Certifying the spin gap of an open chain of 11 sites in the attractive Hubbard model

The 11 sites have one orbital each, and the 10 bonds are 1–2–…–11. The Hamiltonian is H = −t Σ hᵢⱼ + U Σ nᵢ↑nᵢ↓, where hᵢⱼ = Σσ (c†ᵢσ cⱼσ + h.c.) hops along a bond. Here t = 1 and U = −4, so energies are in units of t.

For 11 electrons in this finite lattice model, E(S) is the lowest energy with total spin S. Which spin lies lowest, and by how much?

Bounds are rounded outwards (lower ones down, upper ones up). Gaps and percentages come from the rounded numbers.

The one-electron levels are ±1.932, ±1.732, ±1.414, ±1, ±0.518 and 0, so 11 free electrons leave an open shell, with one in the orbital at 0. That level is spanned by |1⟩ − |3⟩ + |5⟩ − |7⟩ + |9⟩ − |11⟩. The table has the first four of the six possible spins.

S | multiplets | free electrons | E(S) ≤ (Lanczos vector)
1/2 | 104,544 | −13.19 | −27.130
3/2 | 81,675 | −12.16 | −24.414
5/2 | 24,200 | −10.16 | −20.185
7/2 | 2,904 | −7.33 | −14.547

The trial states suggest Δ = E(3/2) − E(1/2) ≈ 2.716, but a positive lower bound on Δ needs a lower bound on E(3/2) above −27.130. We minimize ⟨H⟩ over moments for which ⟨A†B⟩ is a positive semidefinite matrix, and verify the dual solution in interval arithmetic. The sector enters as ⟨A†Z⟩ = 0 for Z = Σnᵢ − 11 and the total Sᶻ − S and S⁺, which annihilate a multiplet's top state. Moments are averaged over particle–hole conjugation and the symmetry (1↔11, 2↔10, 3↔9, 4↔8, 5↔7). Rung 0 draws A and B from 1, cᵢσ, nᵢ, nᵢ↑nᵢ↓, cᵢ↑cᵢ↓ and the spins Sᵢ, and each later rung adds a family, all together with adjoints, spin-rotated images and i ↔ j.

rung | added | moments | seconds | E(1/2) ≥ | E(3/2) ≥ | Δ ≥ | Δ ≤
0 | – | 247 and 247 | 0.2 | −33.192 | −28.157 | −1.027 | 8.778
1 | nᵢ↓cᵢ↑ on the 11 sites | 332 and 332 | 0.2 | −28.270 | −25.599 | 1.531 | 3.856
2 | c†ⱼ↓cᵢ↑cᵢ↓ on the 10 bonds | 599 and 599 | 0.6 | −28.027 | −25.157 | 1.973 | 3.613
3 | nᵢcⱼ↑ on the 10 bonds | 1013 and 1013 | 1.7 | −27.682 | −24.796 | 2.334 | 3.268
4 | c†ᵢσ cⱼσ′ and cᵢσ cⱼσ′ on the 10 bonds | 1410 and 1410 | 3.2 | −27.663 | −24.785 | 2.345 | 3.249
5 | c†ₖ↓cᵢ↑cᵢ↓ on the 9 pairs i, k two bonds apart | 1873 and 1873 | 6.9 | −27.586 | −24.738 | 2.392 | 3.172
6 | nᵢcₖ↑ on the 9 pairs i, k two bonds apart | 2422 and 2422 | 12 | −27.526 | −24.705 | 2.425 | 3.112
7 | Sᶻᵢcⱼ↑ + S⁻ᵢcⱼ↓ on the 10 bonds | 3219 and 3219 | 30 | −27.397 | −24.625 | 2.505 | 2.983

Rung 1 is the first to prove Δ > 0, and the last bracket is 18% as wide as the expected gap. For the other spins, rung 0 without the condition on S⁺ gives E(S) ≥ −22.157 for all S ≥ 5/2. So the ground state is a doublet, and these bounds put every other spin at least 2.505 higher. The differences of each rung's two lower bounds, 2.671, 2.870, 2.886, 2.878, 2.848, 2.821 and 2.772 from rung 1 on, are only estimates. At rung 5, a rotation-invariant mixture with only ⟨S²⟩ ≥ 15/4 has 926 moments and gives E(3/2) ≥ −27.447, a loss of 2.709. Keeping Sᶻ = 3/2 but dropping the condition on S⁺ gives −24.738, with no loss at these digits.

Some uncertified moments at rung 7, beside the symmetry-averaged trial states', are:

moment | S = 1/2, optimum | S = 1/2, trial | S = 3/2, optimum | S = 3/2, trial
⟨Sᶻ₁⟩ | 0.027 | 0.024 | 0.139 | 0.142
⟨Sᶻ₂⟩ | 0.033 | 0.024 | 0.127 | 0.118
⟨Sᶻ₃⟩ | 0.054 | 0.054 | 0.150 | 0.159
⟨Sᶻ₄⟩ | 0.051 | 0.045 | 0.130 | 0.127
⟨Sᶻ₅⟩ | 0.060 | 0.075 | 0.132 | 0.125
⟨Sᶻ₆⟩ | 0.051 | 0.054 | 0.145 | 0.157
⟨h₁₂⟩ | 1.189 | 1.270 | 1.149 | 1.192
⟨h₂₃⟩ | 0.937 | 0.828 | 1.061 | 1.063
⟨h₃₄⟩ | 1.099 | 1.149 | 0.971 | 0.912
⟨h₄₅⟩ | 1.025 | 0.981 | 1.053 | 1.101
⟨h₅₆⟩ | 1.049 | 1.079 | 1.012 | 0.989
electrons per orbital at −1.000 | 1.761 | 1.752 | 1.715 | 1.803
electrons per orbital at −0.518 | 1.596 | 1.670 | 1.179 | 1.043
electrons per orbital at 0.000 | 1.000 | 1.000 | 1.000 | 1.000
electrons per orbital at 0.518 | 0.404 | 0.330 | 0.821 | 0.957
electrons per orbital at 1.000 | 0.239 | 0.248 | 0.285 | 0.197

For other values of U the first rungs give these lower bounds on Δ.

U | E(1/2) ≤ | E(3/2) ≤ | difference | rung 1 | rung 2 | rung 3 | rung 4 | rung 5 | rung 6
−8 | −44.943 | −39.069 | 5.874 | 3.900 | 4.641 | 5.244 | 5.248 | 5.317 | 5.362
−2 | −19.437 | −17.800 | 1.637 | 1.113 | 1.302 | 1.464 | 1.474 | 1.502 | 1.521
1 | −10.703 | −9.847 | 0.856 | 0.685 | 0.733 | 0.767 | 0.771 | 0.793 | 0.804
2 | −8.670 | −7.956 | 0.714 | 0.258 | 0.357 | 0.445 | 0.457 | 0.506 | 0.542
4 | −5.897 | −5.393 | 0.504 | −0.267 | −0.141 | 0.044 | 0.047 | 0.122 | 0.191
8 | −3.369 | −3.076 | 0.293 | −0.386 | −0.310 | −0.105 | −0.104 | −0.046 | −0.006
16 | −1.756 | −1.603 | 0.153 | −0.237 | −0.199 | −0.083 | −0.081 | −0.056 | −0.039